When does a star of 2 + 10 + 3 relativistic bosons with masses 1, 2 and 3 collapse?

In the 3D continuum, H = Σ √(pᵢ² + mᵢ²) − GΣ mᵢmⱼ/rᵢⱼ, with ħ = c = 1. The bosons are 2 of mass 1 (A), 10 of mass 2 (B) and 3 of mass 3 (C). Bound G*, the coupling beyond which H has no lower bound.

Final and intermediate bounds are rounded outwards (lower ones down, upper ones up), with each t rounded up. Gaps come from the printed bounds.

1. Sharing out the pairs. By Kato's inequality, √(p² + m²) ≥ |p| ≥ 2/(πr) about any point. Split each pair's attraction between its two ends, and call a particle's total its load. Then H ≥ 0 if G times every load is at most 2/π. In units of G, the strengths total 1 for AA, 180 for BB, 27 for CC, 40 for AB, 18 for AC and 180 for BC.
Split evenly, each A carries (1 + 0.5·40 + 0.5·18)/2 = 15, B carries (180 + 0.5·40 + 0.5·180)/10 = 29 and C carries (27 + 0.5·18 + 0.5·180)/3 = 42. So G* ≥ 2/(π·42) ≥ 0.01515.
If A takes all of AB, A takes all of AC and B takes 0.65 of BC, each A carries (1 + 40 + 18)/2 = 29.5, B carries (180 + 0.65·180)/10 = 29.7 and C carries (27 + 0.35·180)/3 = 30. So G* ≥ 2/(π·30) ≥ 0.02122.

2. A collapsing state. √(p² + m²) ≤ |p| + m, and e^(−ar) has ⟨|p|⟩ = 8a/(3π). Clouds from e^(−ar) and e^(−br) have ⟨1/r₁₂⟩ = ab(a² + 3ab + b²)/(a + b)³, which is 5a/8 at a = b. Put A in e^(−2λr), B in e^(−4λr) and C in e^(−5λr). The kinetic energy is at most the rest mass plus 472λ/(3π). The attraction is Gλ times 5·2/8 + 180·5·4/8 + 27·5·5/8 + 40·2·4·(2² + 3·2·4 + 4²)/6³ + 18·2·5·(2² + 3·2·5 + 5²)/7³ + 180·4·5·(4² + 3·4·5 + 5²)/9³ ≥ 1130.5. If that wins, ⟨H⟩ → −∞ as λ grows, so G* ≤ 472/(3π·1130.5) ≤ 0.04430.

Result: 0.02122 ≤ G* ≤ 0.04430. Relative to the upper bound, 0.04430, the gaps are 65.8% (even split) and 52.1% (tuned split).

Below collapse, use √(p² + m²) ≥ t|p| + m√(1 − t²) with t ≥ πG·load/2, so that t|p| cancels each load. From above, ⟨√(p² + m²)⟩ ≤ √(⟨p²⟩ + m²). At G = 0.01, t = 0.464, 0.467, 0.472 puts the lowest energy above 2·√(1 − 0.464²) + 20·√(1 − 0.467²) + 9·√(1 − 0.472²) ≥ 27.391. Step 2's state at λ = 0.1 puts it below 2·√(0.2² + 1²) + 10·√(0.4² + 2²) + 3·√(0.5² + 3²) − 0.01·0.1·1130.5 ≤ 30.430, against the rest mass 31.

Second case. The bosons are 2 of mass 1 (A), 10 of mass 3 (B) and 3 of mass 10 (C).

1. Sharing out the pairs. In units of G, the strengths total 1 for AA, 405 for BB, 300 for CC, 60 for AB, 60 for AC and 900 for BC.
Split evenly, each A carries (1 + 0.5·60 + 0.5·60)/2 = 30.5, B carries (405 + 0.5·60 + 0.5·900)/10 = 88.5 and C carries (300 + 0.5·60 + 0.5·900)/3 = 260. So G* ≥ 2/(π·260) ≥ 0.002448.
If A takes all of AB, A takes all of AC and B takes 0.92 of BC, each A carries (1 + 60 + 60)/2 = 60.5, B carries (405 + 0.92·900)/10 = 123.3 and C carries (300 + 0.08·900)/3 = 124. So G* ≥ 2/(π·124) ≥ 0.005134.

2. A collapsing state. Put A in a state so wide that only its rest mass counts, B in e^(−2λr) and C in e^(−5λr). The kinetic energy is at most the rest mass plus 280λ/(3π). The attraction is Gλ times 405·5·2/8 + 300·5·5/8 + 900·2·5·(2² + 3·2·5 + 5²)/7³ ≥ 2991.8. If that wins, ⟨H⟩ → −∞ as λ grows, so G* ≤ 280/(3π·2991.8) ≤ 0.009931.

Result: 0.005134 ≤ G* ≤ 0.009931. Relative to the upper bound, 0.009931, the gaps are 75.3% (even split) and 48.3% (tuned split).

At G = 0.003, t = 0.286, 0.582, 0.585 puts the lowest energy above 2·√(1 − 0.286²) + 30·√(1 − 0.582²) + 30·√(1 − 0.585²) ≥ 50.64. Step 2's state at λ = 0.45 puts it below 2 + 10·√(0.9² + 3²) + 3·√(2.25² + 10²) − 0.003·0.45·2991.8 ≤ 60.04, against the rest mass 62.

Third case. The bosons are 2 of mass 1 (A), 10 of mass 4 (B) and 3 of mass 10 (C).

1. Sharing out the pairs. In units of G, the strengths total 1 for AA, 720 for BB, 300 for CC, 80 for AB, 60 for AC and 1200 for BC.
Split evenly, each A carries (1 + 0.5·80 + 0.5·60)/2 = 35.5, B carries (720 + 0.5·80 + 0.5·1200)/10 = 136 and C carries (300 + 0.5·60 + 0.5·1200)/3 = 310. So G* ≥ 2/(π·310) ≥ 0.002053.
If A takes all of AB, A takes all of AC and B takes 0.82 of BC, each A carries (1 + 80 + 60)/2 = 70.5, B carries (720 + 0.82·1200)/10 = 170.4 and C carries (300 + 0.18·1200)/3 = 172. So G* ≥ 2/(π·172) ≥ 0.003701.

2. A collapsing state. Put A in a state so wide that only its rest mass counts, B in e^(−λr) and C in e^(−2λr). The kinetic energy is at most the rest mass plus 128λ/(3π). The attraction is Gλ times 720·5·1/8 + 300·5·2/8 + 1200·2·(1² + 3·2 + 2²)/3³ ≥ 1802.7. If that wins, ⟨H⟩ → −∞ as λ grows, so G* ≤ 128/(3π·1802.7) ≤ 0.007534.

Result: 0.003701 ≤ G* ≤ 0.007534. Relative to the upper bound, 0.007534, the gaps are 72.8% (even split) and 50.9% (tuned split).

At G = 0.002, t = 0.222, 0.536, 0.541 puts the lowest energy above 2·√(1 − 0.222²) + 40·√(1 − 0.536²) + 30·√(1 − 0.541²) ≥ 60.94. Step 2's state at λ = 1 puts it below 2 + 10·√(1² + 4²) + 3·√(2² + 10²) − 0.002·1802.7 ≤ 70.22, against the rest mass 72.